Temple and Schur bounds for V₅ as a trigonal bipyramid without equatorial bonds

All 5 sites are V⁴⁺ (s = 1/2). H = Σ J Sᵢ·Sⱼ over 6 bonds (model values, cm⁻¹):
J = 44 on 2–5
J = 40 on 2–4, 3–4, 3–5
J = 36 on 1–4
J = 30 on 1–5
Bound E(S), the lowest energy of total spin S, and find the ground state's spin.

Bounds are rounded outwards (lower ones down, upper ones up), and the squared elements w and the terms of Schur's sum are rounded up. Errors and differences come from the printed numbers.

With S(…) summing spins, H is H₀ = 40 S(1,2,3)·S(4,5) plus V = −4 S₁·S₄ − 10 S₁·S₅ + 4 S₂·S₅. If S(1,3), S(1,2,3) and S(4,5) have spins a, b and c, H₀ has Kambe's levels ε = −20 b(b+1) − 20 c(c+1) + 20 S(S+1). Piece by piece,
  −4 S₁·S₄ ≥ −4×(1/2)×(1/2) = −1
  −10 S₁·S₅ ≥ −10×(1/2)×(1/2) = −2.5
  4 S₂·S₅ ≥ −4×(1/2)×(1/2 + 1) = −3
So V ≥ −1 − 2.5 − 3 = −6.5.

By Weyl, a sector's nth level is at least its nth ε − 6.5; ρ is this bound for n = 2. Its first Kambe state has ⟨H⟩ = η ≥ E, where each bond of V adds J × projection factors × the dot product of the groups it joins. V's squared elements w to other states follow from 6j symbols, and only nonzero ones are listed. Temple gives E ≥ η − Σw/(ρ − η) if η < ρ. The Schur complement gives E ≥ L if L < ρ and Σ w/(ε − 6.5 − L) ≤ η − L.

S = 1/2, 5 multiplets: (a, b, c) = (1, 3/2, 1) at ε = −100, (0, 1/2, 1) at −40, (1, 1/2, 1) at −40, (0, 1/2, 0) at 0, …
  η = −100 − 4×(1/3)×(1/2)×(−5/2) − 10×(1/3)×(1/2)×(−5/2) + 4×(1/3)×(1/2)×(−5/2) = −575/6, between −95.8334 and −95.8333, and ρ = −46.5.
  To (0, 1/2, 1) at −40: w = (−4 − 10)²×1/24 < 8.167
  To (1, 1/2, 1) at −40: w = (−4 − 10 − 2×4)²×1/72 < 6.723
  To (0, 1/2, 0) at 0: w = (−4 + 10)²×1/8 = 4.5
  To (1, 1/2, 0) at 0: w = (−4 + 10 + 2×4)²×1/24 < 8.167
  Temple: E ≥ −95.8334 − 27.557/49.3333 ≥ −96.392.
  Schur: L = −96.274 works, as 8.167/49.774 + 6.723/49.774 + 4.5/89.774 + 8.167/89.774 ≤ 0.1641 + 0.1351 + 0.0502 + 0.091 = 0.4404 ≤ 0.4406.

S = 3/2, 4 multiplets: (a, b, c) = (1, 3/2, 1) at ε = −40, (1, 3/2, 0) at 0, (0, 1/2, 1) at 20, (1, 1/2, 1) at 20.
  η = −40 − 4×(1/3)×(1/2)×(−1) − 10×(1/3)×(1/2)×(−1) + 4×(1/3)×(1/2)×(−1) = −115/3, between −38.3334 and −38.3333, and ρ = −6.5.
  To (1, 3/2, 0) at 0: w = (−4 + 10 − 4)²×5/48 < 0.4167
  To (0, 1/2, 1) at 20: w = (−4 − 10)²×5/48 < 20.42
  To (1, 1/2, 1) at 20: w = (−4 − 10 − 2×4)²×5/144 < 16.81
  Temple: E ≥ −38.3334 − 37.6467/31.8333 ≥ −39.517.
  Schur: L = −39.055 works, as 0.4167/32.555 + 20.42/52.555 + 16.81/52.555 ≤ 0.0128 + 0.3886 + 0.3199 = 0.7213 ≤ 0.7216.

Diagonalization certifies −96.2384 ≤ E(1/2) ≤ −96.2383. Errors from that upper end, relative to η − E ≈ −95.8333 + 96.2383 = 0.405, with Schur and Ritz keeping the lowest Kambe states exactly:
  Weyl: ≥ −106.5 (2534%)
  Temple: ≥ −96.392 (38%)
  1 state: ≥ −96.274 (8.8%), ≤ −95.8333 (100%)
  3 states: ≥ −96.2475 (2.3%), ≤ −96.113 (31%)
With the true second level, about −43.67, in place of ρ, Temple's formula would give −95.8333 − 27.557/52.1633 ≈ −96.362, an error of 31%.

For other spins Weyl gives E(5/2) ≥ 53.5 from (1, 3/2, 1). So S = 1/2 is lowest, by between −39.055 + 96.2383 = 57.1833 and −38.3333 + 96.2384 = 57.9051 cm⁻¹.